Shooting with a truncated series for a quartic-plus-sextic potential on the half-line

A particle on the half-line x > 0, with ψ(0) = 0, has H = −d²/dx² + V with V = x⁶ − x⁴/2 (ħ²/2m = 1). E₀ is its lowest energy. Enclose E₀ with a few terms of a Taylor series.

Writing ψ = xf(x) makes f a radial function in 3 dimensions, with ∇²f = f″ + 2f′/x and weight x².

Solve (H − E)Pφ = 0 by a series P = Σcₙxⁿ with c₀ = 1, and cut it off, leaving (H − E)Pφ = Rφ. If P > 0 and R ≥ 0, Barta's inequality gives E₀ ≥ E. If R ≤ 0 up to a first zero of P, then Pφ cut off there is a trial state, and E₀ ≤ E.

With E = 3 and φ = e^(−5x²/4), n(n + 1)cₙ = (5n − 11/2)cₙ₋₂ − (25/4)cₙ₋₄ − (1/2)cₙ₋₆ + cₙ₋₈. So c₂ = (9/2)/6 = 3/4 and c₄ = (87/8 − 25/4)/20 = 37/160. Stopping there,
  P = 37x⁴/160 + 3x²/4 + 1 > 0
  R = 37x¹⁰/160 + 203x⁸/320 − 105x⁶/128 + 153x⁴/320 = (6125/17408)x⁴(x² − 204/175)² + 37x¹⁰/160 + 24591x⁸/87040 ≥ 0
so E₀ ≥ 3.

With E = 9/2 and φ = e^(−3x²/4), n(n + 1)cₙ = (3n − 6)cₙ₋₂ − (9/4)cₙ₋₄ − (1/2)cₙ₋₆ + cₙ₋₈. So c₂ = 0/6 = 0 and c₄ = (−9/4)/20 = −9/80. Stopping there,
  P(2) = 1 − 9/5 < 0
  −R = 9x¹⁰/80 − 9x⁸/160 − 401x⁶/320 + 37x⁴/20 = x⁴(x² − 2)²(9x²/80 + 1343/7680) + (1681/7680)x⁴(x² − 94/41)² ≥ 0 up to x = 2
so E₀ ≤ 9/2 = 4.5.

So 3.00 ≤ E₀ ≤ 4.50, a gap of 38% of the zero-point energy (3.94). Numerically (uncertified) E₀ ≈ 3.923. On the same scale the lower bound misses it by 23%, and the upper by 15%.